Boundary terms in a cluster bound for the spinless t–V model on a chain with four-rings, pentagons and three sites per cell at n = 1/2

Spinless fermions move on an infinite one-dimensional lattice with sites A, B and C in each cell. Each cell's bonds, with the far end's cell offset in brackets, are of three types:
  α: A–B, B–C
  β: A–C(1)
  γ: B–A(1), C–B(1)
Coordination numbers are 3 for A and C, and 4 for B.

  H = Σ_bonds [−t T_ij + V q_i q_j],

with T_ij = c†_i c_j + h.c. and q_i = n_i − ½. Here t = 1 and V = 3. There are n = 1/2 fermions per site, or 3/2 per cell, and e is the ground-state energy per site.

Take the cluster A0 C0 A1 B1 C1 A2 B2 C3, with sites numbered 1 to 8 in that order. Sites are named by position, so B1 is site B of cell 1. Which equalities between the means of equivalent operators raise its lower bound on e most, starting from equal weights?

Bounds are rounded outwards (lower ones down, upper ones up). Gaps and percentages come from the printed numbers.

Averaging a ground state over the lattice's symmetries keeps its energy and gives equivalent terms equal means. The equivalent sites are A ~ C. So if a cluster operator h has the same total coefficient, for each type of term, as one cell of H − μ Σ q_i, then 3e = ⟨h⟩, which is at least the lowest level λ of h over all sectors of particle number. Each bound has its own best μ, and a cluster's means refer to a mixture of the lowest states of h with the right density. The cluster has the bonds α 34 45 67, β 15 68, γ 24 46 57. Equal weights give
  h = −(2/3)(T_24 + T_34 + T_45 + T_46 + T_57 + T_67) − 0.5(T_15 + T_68) + 2(q_2 q_4 + q_3 q_4 + q_4 q_5 + q_4 q_6 + q_5 q_7 + q_6 q_7) + 1.5(q_1 q_5 + q_6 q_8) − μ[(1/3)(q_1 + q_2 + q_3 + q_5 + q_6 + q_8) + 0.5(q_4 + q_7)],
and e ≥ −1.5777 at μ ≈ 0.00. The largest sector has 70 states. Some of the means that should agree are (uncertified)
  T_34 0.421, T_45 0.197, T_67 0.400;
  q_3 q_4 −0.210, q_4 q_5 −0.158, q_6 q_7 −0.194;
  T_24 0.421, T_46 0.197, T_57 0.400;
  q_2 q_4 −0.210, q_4 q_6 −0.158, q_5 q_7 −0.194.

Upper bounds come from trial states. Uncorrelated sites, filled at random, have energy 0. A Hartree–Fock state in a quadrupled cell (densities that differ by up to 0.79 on equivalent sites) gives e ≤ −1.1531. Matrix-product states of bond dimension 16 and 40 give e ≤ −1.1733 and −1.1957. A gap is the distance from a lower bound to −1.1957, relative to the energy 1.1957 gained over the uncorrelated sites.

If operators F and G are equivalent in the lattice, a multiple of F − G may be added to h, and the best one forces ⟨F⟩ = ⟨G⟩. For the five types of operator whose means disagree most, among simple ones on up to three orbitals, imposing just the most violated relation gives
  q_2 q_5 − q_1 q_3, with mean 0.363: e ≥ −1.4812;
  q_3 q_5 − q_1 q_2, with mean 0.363: e ≥ −1.4812;
  q_7 q_8 − q_3 q_7, with mean 0.354: e ≥ −1.4550;
  T_34 − T_45, with mean 0.224: e ≥ −1.5687;
  T_24 − T_46, with mean 0.224: e ≥ −1.5687.
Each step below makes such trials and keeps the best, reoptimizing all coefficients. An arrow is a translation, and ~ another symmetry.
step | F | G | their sites | ⟨F⟩, ⟨G⟩ before | both after | lower bound | its rise as a share of the starting gap
1 | q_7 q_8 | q_3 q_7 | B2 C3 ~ A1 B2 | 0.173, −0.181 | 0.019 | −1.4550 | 32%
2 | q_4 T_56 | q_4 T_23 | B1 C1 A2 ~ B1 C0 A1 | 0.008, −0.122 | −0.052 | −1.4265 | 7.5%
3 | T_24 | T_46 | C0 B1 ~ B1 A2 | 0.585, 0.293 | 0.386 | −1.4172 | 2.4%
4 | T_34 | T_45 | A1 B1 ~ B1 C1 | 0.467, 0.225 | 0.301 | −1.4048 | 3.2%
5 | q_3 q_5 | q_1 q_2 | A1 C1 → A0 C0 | 0.053, −0.106 | 0.002 | −1.3906 | 3.7%
6 | q_2 q_3 | q_5 q_6 | C0 A1 → C1 A2 | 0.166, 0.054 | 0.077 | −1.3796 | 2.9%
7 | q_8 T_37 | q_3 T_78 | C3 A1 B2 ~ A1 B2 C3 | 0.000, −0.099 | −0.043 | −1.3749 | 1.2%
8 | T_36 | T_13 | A1 A2 → A0 A1 | −0.003, −0.202 | −0.036 | −1.3731 | 0.5%
9 | q_1 T_34 | q_3 T_67 | A0 A1 B1 → A1 A2 B2 | 0.049, −0.063 | −0.010 | −1.3713 | 0.5%
10 | q_5 T_23 | q_1 T_23 | C1 C0 A1 ~ A0 C0 A1 | 0.027, −0.038 | −0.0005 | −1.3696 | 0.4%
11 | q_1 T_24 | q_3 T_57 | A0 C0 B1 → A1 C1 B2 | 0.013, −0.060 | −0.001 | −1.3694 | 0.1%
12 | q_1 T_25 | q_5 T_13 | A0 C0 C1 ~ C1 A0 A1 | 0.038, −0.007 | 0.025 | −1.3683 | 0.3%

At step 5 the largest mismatch, 0.174 between T_25 and T_13, would have gained 0.0028, against 0.0142 for the one kept. Steps 1, 2, 5, 6, 7, 8, 9, 10, 11 and 12 bring in operators that h did not contain. Rounded to three decimals, the final certificate, at μ = −0.011, adds to h
  0.889(q_7 q_8 − q_3 q_7) + 0.219(q_4 T_56 − q_4 T_23) + 0.464(T_24 − T_46) + 0.318(T_34 − T_45) + 0.784(q_3 q_5 − q_1 q_2) + 0.419(q_2 q_3 − q_5 q_6) + 0.293(q_8 T_37 − q_3 T_78) + 0.084(T_36 − T_13) + 0.044(q_1 T_34 − q_3 T_67) + 0.151(q_5 T_23 − q_1 T_23) + 0.002(q_1 T_24 − q_3 T_57) + 0.131(q_1 T_25 − q_5 T_13).
With 0, 1, 2, … fermions the lowest levels are about 3.73, −1.43, −3.60, −4.105, −4.105, −4.105, −3.60, −1.41, 3.77. The proved minimum gives e ≥ −4.1050/3 ≥ −1.3684. A separate certificate, not shown, has less rounded coefficients, and its own minimum over all particle numbers gives −1.3683.

Optimizing the weights of H's terms imposes 16 relations and gives −1.5220. Whole families add to that:
family | more relations | lower bound | share of that gap closed
+ q_i q_j | 8 | −1.3788 | 44%
+ q_k T_ij | 57 | −1.4934 | 8.8%
+ T_ij | 8 | −1.5181 | 1.2%
+ the families on up to two orbitals together | 16 | −1.3704 | 46%
+ the families on up to three orbitals together | 91 | −1.3526 | 52%
The single families' largest mismatches at the optimized weights are q_7 q_8 0.181 against q_3 q_7 −0.195; q_4 T_56 −0.012 against q_4 T_23 −0.052; T_78 0.000 against T_37 −0.172.
The family q_k q_i q_j, with 18 relations, gains next to nothing alone and has no row. The last row took 1 s from a warm start, and the twelve chosen relations reach 93% of its gain over their starting point.

The gap 0.1569 of the best bound splits among the terms of H by the difference of their uncertified means:
term | coefficient per site | mean in the bound | in the best trial state | part of the gap
T_ij on α bonds | −2/3 | 0.23493 | 0.28666 | −0.0345
q_i q_j on α bonds | 2 | −0.08702 | −0.09572 | −0.0174
T_ij on β bonds | −1/3 | 0.57726 | 0.50827 | 0.0230
q_i q_j on β bonds | 1 | −0.17592 | −0.15334 | 0.0226
T_ij on γ bonds | −2/3 | 0.48888 | 0.34705 | 0.0946
q_i q_j on γ bonds | 2 | −0.16382 | −0.12953 | 0.0686

Result: −1.3526 ≤ e ≤ −1.1957, a gap of 13%. The lower bound comes from adding the families on up to three orbitals together, by a separate certificate that is not shown. The best mean-field energy found, −1.1531, is too high by 0.0426 to 0.1995.